Ground-state energy of a 1:2 mixture of parallel dipoles with Z = 1 and 13 in 2 dimensions

Classical parallel dipoles of the species P and Q, with moments Z = 1 and 13, fill a plane in the proportions 1:2. The pair energy is Z_i Z_j/r³. The dipoles are normal to the plane, and there is one per unit area on average. Bound E₀, the infimum of the energy per formula unit PQ₂ over all periodic arrangements, with any cell.

Bounds are rounded outwards (lower ones down, upper ones up). Gaps and other differences come from the printed bounds.

Write 1/r³ = (2/√π) ∫ √τ exp(−τr²) dτ. Each Gaussian is nonnegative and so is its transform, so it contributes at least the larger of 0 and ½[243π/τ − 339], from the mean density and ΣZ² = 339. They cross at τ = (81/113)π. Integrating gives Onsager's smearing bound, E₀ ≥ (4π/3) × 339 × (81/113)^(3/2) ≥ 861.7.

A crystal with the energy ε per particle at density 1 has ερ^(3/2) at density ρ. Coexisting crystals at equal pressure then have the mean energy ⟨ε^(2/5)⟩^(5/2), so the table gives ε^(2/5). It has the pure crystals and the best compounds tried (overall or for this composition), whose free parameters are tuned within a range.
formula | structure type | if unmixed | change | value, at most
P | triangular | – | – | 1.8163618
Q | triangular | – | – | 14.1369923
PQ | checkerboard | 7.9766771 | −0.11 | 7.8689666
PQ₂ | snub square | 10.0301155 | −0.073 | 9.9570892
PQ₂ | double rows (b/a = 3.73) | 10.0301155 | −0.073 | 9.9572116
PQ₂ | Lieb | 10.0301155 | −0.030 | 10.0003710
P₂Q | double rows (b/a = 2.19) | 5.9232386 | −0.12 | 5.7984353
P₂Q | centred honeycomb | 5.9232386 | −0.12 | 5.8021568
P₃Q | centred kagome | 4.8965194 | −0.072 | 4.8248240
P₄Q | squares in squares | 4.2804879 | −0.12 | 4.1626979
P₆Q | triangles in triangles | 3.5764519 | −0.10 | 3.4722161
The lowest combination with the right composition is PQ₂, with E ≤ 938.539. Here PQ₂ is p4gm with a = 2.449, Q at (0.184, 0.684), P at (0, 0).

More generally, replace each pair energy by a smooth h_ij(r) that is no larger. If the matrix of Fourier transforms ĥ_ij(k) is positive semidefinite, the sum of h over all pairs and self-pairs is a sum of squares over k, so keeping k = 0 alone gives E₀ ≥ [Σ n_i n_j ĥ_ij(0)/3 − Σ n_i h_ii(0)]/2, where n = 1, 2. A semidefinite program takes h_ij as a Gaussian-smoothed pair energy plus a polynomial in r² times a Gaussian, and interval arithmetic verifies it. Its dual is the relaxed optimum, a set of neighbour shells (uncertified, and counted only above 0.02 neighbours) that no crystal need have. The table has the nearest shell of each kind of pair. Gaps are relative to the size of the upper bound.
method | P around P | Q around P | Q around Q | lower bound | gap | seconds (per Gaussian width)
Gaussians | – | – | – | 861.7 | 8.2% | –
degree 3 | 1.30×10⁸ at 3.32 | 4.04 at 0.89 | 6.04 at 1.31 | 934.25 | 0.46% | 0.2
degree 7 | 5.7 at 1.84 | 3.88 at 0.88 | 5.42 at 1.29 | 937.545 | 0.11% | 0.3
degree 15 | 2.42 at 1.69 | 3.81 at 0.88 | 5.37 at 1.28 | 937.905 | 0.068% | 0.6
degree 25 | 0.74 at 1.67 | 3.81 at 0.88 | 5.36 at 1.28 | 937.917 | 0.066% | 1.3
So 937.917 ≤ E₀ ≤ 938.539. For comparison, PQ₂ has 4 P around P at 1.73, 4 Q around P at 0.90 and 5 Q around Q at 1.27.

Do the species mix? For one species with Z = 1 at density 1, the same method proves an energy ε of at least 4.4463725 per particle. By scaling, a fully separated state, whatever its crystals, has E ≥ 3[Σ n (Z²ε)^(2/5)/3]^(5/2) ≥ 955.841, and the pure crystals above give E ≤ 955.842. The combination above is lower, so mixing saves between 17.302 and 17.925 per formula unit.